Confining the equilibrium size of ¹A₁ in two electrons on three charges 3/2 (isosceles triangle with apex angle 75°)

Two electrons move in the continuum around fixed point charges: X(1) and X(3) are each a distance R from X(2), at an angle of 75°. In atomic units Ĥ = h₁ + h₂ + 1/r₁₂ + C/R, with h = −∇²/2 − (3/2)/r_X(1) − (3/2)/r_X(2) − (3/2)/r_X(3). Here C/R is the centres' exact repulsion, so C is 2·(9/4)/1 + (9/4)/1.2175 ≈ 6.348. The point group is C2v, with X(1) at (0, 0.61, −0.26)R, X(2) at (0, 0, 0.53)R and X(3) at (0, −0.61, −0.26)R. E(R) is the lowest level in ¹A₁ (totally symmetric). Where is its minimum, with the shape held fixed?

Bounds are rounded outwards (lower ones down, upper ones up), C is rounded down in the bound for small R, and each chord's constant term comes from its rounded slope. Gaps and the percentage come from the printed numbers, and the gaps are rounded up.

At each size, h is replaced by certified lower bounds on its levels, and 1/r₁₂ by the smaller (Q r₁₂ Q)⁻¹ on a set Q of orbital pairs. That is Bazley's lower bound on E, and it also gives a ρ below the next level. A normalized ψ of K correlated Gaussians gives the upper bound λ, with residual r = (Ĥ − λ)ψ. For a shift c that makes Ĥ + c positive, (Ĥ − E)(Ĥ − ρ)/(Ĥ + c) ≥ 0. This weighted form of Temple's inequality puts E within the gap μ(ρ + c)/(ρ − λ) of λ, for a certified μ ≥ ⟨r|(Ĥ + c)⁻¹|r⟩, rounded up far enough to cover the rounding of λ. An uncertified scan with a small basis locates the well and guides the choice of sizes. At R = 2.04, where ρ = −1.238 and c = 6.089:

K | λ | weighted gap
8 | −1.869 | 0.0412·4.851/0.631 ≤ 0.317
16 | −1.8864 | 0.00992·4.851/0.6484 ≤ 0.0743
32 | −1.8902 | 0.00184·4.851/0.6522 ≤ 0.0137
64 | −1.89086 | 0.000235·4.851/0.65286 ≤ 0.00175
128 | −1.890949 | 2.37×10⁻⁵·4.851/0.652949 ≤ 0.000177
256 | −1.8909574 | 3.20×10⁻⁶·4.851/0.6529574 ≤ 0.0000238

The well's lowest upper bound is U = −1.8909574, at R = 2.04. Other sizes, each with its own c, can do with fewer Gaussians where they lie well above that:

R | Bazley | ρ | K | λ | weighted gap | best lower bound L | seconds
0.7 | −0.3887 | 2.153 | 8 | −0.305 | 0.0314·8.685/2.458 ≤ 0.111 | −0.3887 | 4.7
1.4 | −1.8276 | −0.598 | 32 | −1.79203 | 0.00142·5.468/1.19403 ≤ 0.00651 | −1.79854 | 6.0
1.79 | −1.9061 | −1.056 | 128 | −1.882254 | 2.22×10⁻⁵·4.998/0.826254 ≤ 0.000135 | −1.882389 | 18
1.94 | −1.9098 | −1.172 | 256 | −1.8897876 | 2.83×10⁻⁶·4.956/0.7177876 ≤ 0.0000196 | −1.8898072 | 44
2 | −1.9089 | −1.212 | 256 | −1.8907717 | 3.11×10⁻⁶·4.814/0.6787717 ≤ 0.0000221 | −1.8907938 | 43
2.022 | −1.9092 | −1.227 | 256 | −1.8909156 | 3.14×10⁻⁶·4.834/0.6639156 ≤ 0.0000229 | −1.8909385 | 44
2.04 | −1.9082 | −1.238 | 256 | −1.8909574 | 3.20×10⁻⁶·4.851/0.6529574 ≤ 0.0000238 | −1.8909812 | 46
2.063 | −1.9078 | −1.252 | 256 | −1.8909191 | 3.25×10⁻⁶·4.871/0.6389191 ≤ 0.0000248 | −1.8909439 | 53
2.085 | −1.9076 | −1.266 | 256 | −1.8907943 | 3.04×10⁻⁶·4.89/0.6247943 ≤ 0.0000238 | −1.8908181 | 47
2.14 | −1.9058 | −1.297 | 256 | −1.8901543 | 3.00×10⁻⁶·4.737/0.5931543 ≤ 0.0000240 | −1.8901783 | 42
2.26 | −1.9018 | −1.362 | 128 | −1.887542 | 2.75×10⁻⁵·4.83/0.525542 ≤ 0.000253 | −1.887795 | 14
2.5 | −1.8911 | −1.466 | 128 | −1.880134 | 2.73×10⁻⁵·4.795/0.414134 ≤ 0.000317 | −1.880451 | 15
2.95 | −1.8769 | −1.614 | 128 | −1.869489 | 2.97×10⁻⁵·4.835/0.255489 ≤ 0.000563 | −1.870052 | 14
3.15 | −1.8736 | −1.663 | 256 | −1.8684724 | 3.02×10⁻⁶·4.922/0.2054724 ≤ 0.0000724 | −1.8685448 | 42
3.35 | −1.8742 | −1.707 | 128 | −1.869997 | 2.65×10⁻⁵·4.999/0.162997 ≤ 0.000813 | −1.870810 | 14
3.5 | −1.8766 | −1.736 | 128 | −1.872701 | 2.28×10⁻⁵·5.051/0.136701 ≤ 0.000843 | −1.873544 | 13
3.9 | −1.8888 | −1.801 | 256 | −1.885106 | 2.58×10⁻⁶·5.172/0.084106 ≤ 0.000159 | −1.885265 | 39
4.1 | −1.9032 | −1.834 | 256 | −1.893341 | 2.04×10⁻⁶·5.218/0.059341 ≤ 0.000180 | −1.893521 | 41

Scaling lengths by R turns R²Ĥ into a kinetic energy plus R times a fixed potential, so R²E is concave and lies above its chords. Between sizes a and b, R²(E − U) is therefore at least its own chord less |U|(R − a)(b − R). Give each size with L > U the reach w = R√((L − U)/|U|), rounded down. By Cauchy–Schwarz, E stays above U between two sizes whose reaches add up to more than the step between them:

R | L − U | w | w + next w, against the step
0.7 | 1.5022574 | 0.623 | 0.932 > 0.7
1.4 | 0.0924174 | 0.309 | 0.429 > 0.39
1.79 | 0.0085684 | 0.12 | 0.1678 > 0.15
1.94 | 0.0011502 | 0.0478 | 0.0664 > 0.06
2 | 0.0001636 | 0.0186 | 0.02499 > 0.022
2.022 | 0.0000189 | 0.00639 | —
2.04 | −0.0000238 | no reach | —
2.063 | 0.0000135 | 0.00551 | 0.02331 > 0.022
2.085 | 0.0001393 | 0.0178 | 0.0612 > 0.055
2.14 | 0.0007791 | 0.0434 | 0.1358 > 0.12
2.26 | 0.0031624 | 0.0924 | 0.2784 > 0.24
2.5 | 0.0105064 | 0.186 | 0.496 > 0.45
2.95 | 0.0209054 | 0.31 | 0.652 > 0.2
3.15 | 0.0224126 | 0.342 | 0.687 > 0.2
3.35 | 0.0201474 | 0.345 | 0.68 > 0.15
3.5 | 0.0174134 | 0.335 | 0.548 > 0.4
3.9 | 0.0056924 | 0.213 | —
4.1 | −0.0025636 | no reach | —

For small R, uniting the centres and dropping the electrons' repulsion (1s², charge 9/2) gives E ≥ −20.25 + 6.348/R, which is at least 0.91 up to R = 0.3. Its reach there is 0.365, and 0.988 > 0.4 joins it to R = 0.7. Over R ≤ 3.9, then, E is lowest between R = 2.022 and 2.063 (±1.0%), which proves a local minimum. The chords there, rounded down to R²E ≥ 7.8198562 − 7.6908645R and 7.9441519 − 7.7517938R, keep E above −1.891001 and −1.891024, so that minimum is in [−1.891024, −1.8909574]. E is at least −1.8685448 at R = 3.15 and down to −1.893341 or less at 4.1, so a barrier separates the well from the latter size. Scaling a trial function of kinetic energy T from its own size a gives E(R) ≤ T(a/R)² + (λ − T)(a/R). That is weakest between R = 2.5 and 2.95, where T = 1.8002 and 1.8353, and keeps E below −1.860 all the way. So the barrier is between 0.0224126 and 0.031024 high. The minimum is at least 0.358976 above separated centres with one 1s electron on a charge 3/2 and one 1s electron on another charge 3/2 (−9/8 − 9/8 = −2.25). Bazley's bounds alone first exceed U at R = 1.4 and 2.95, going outwards.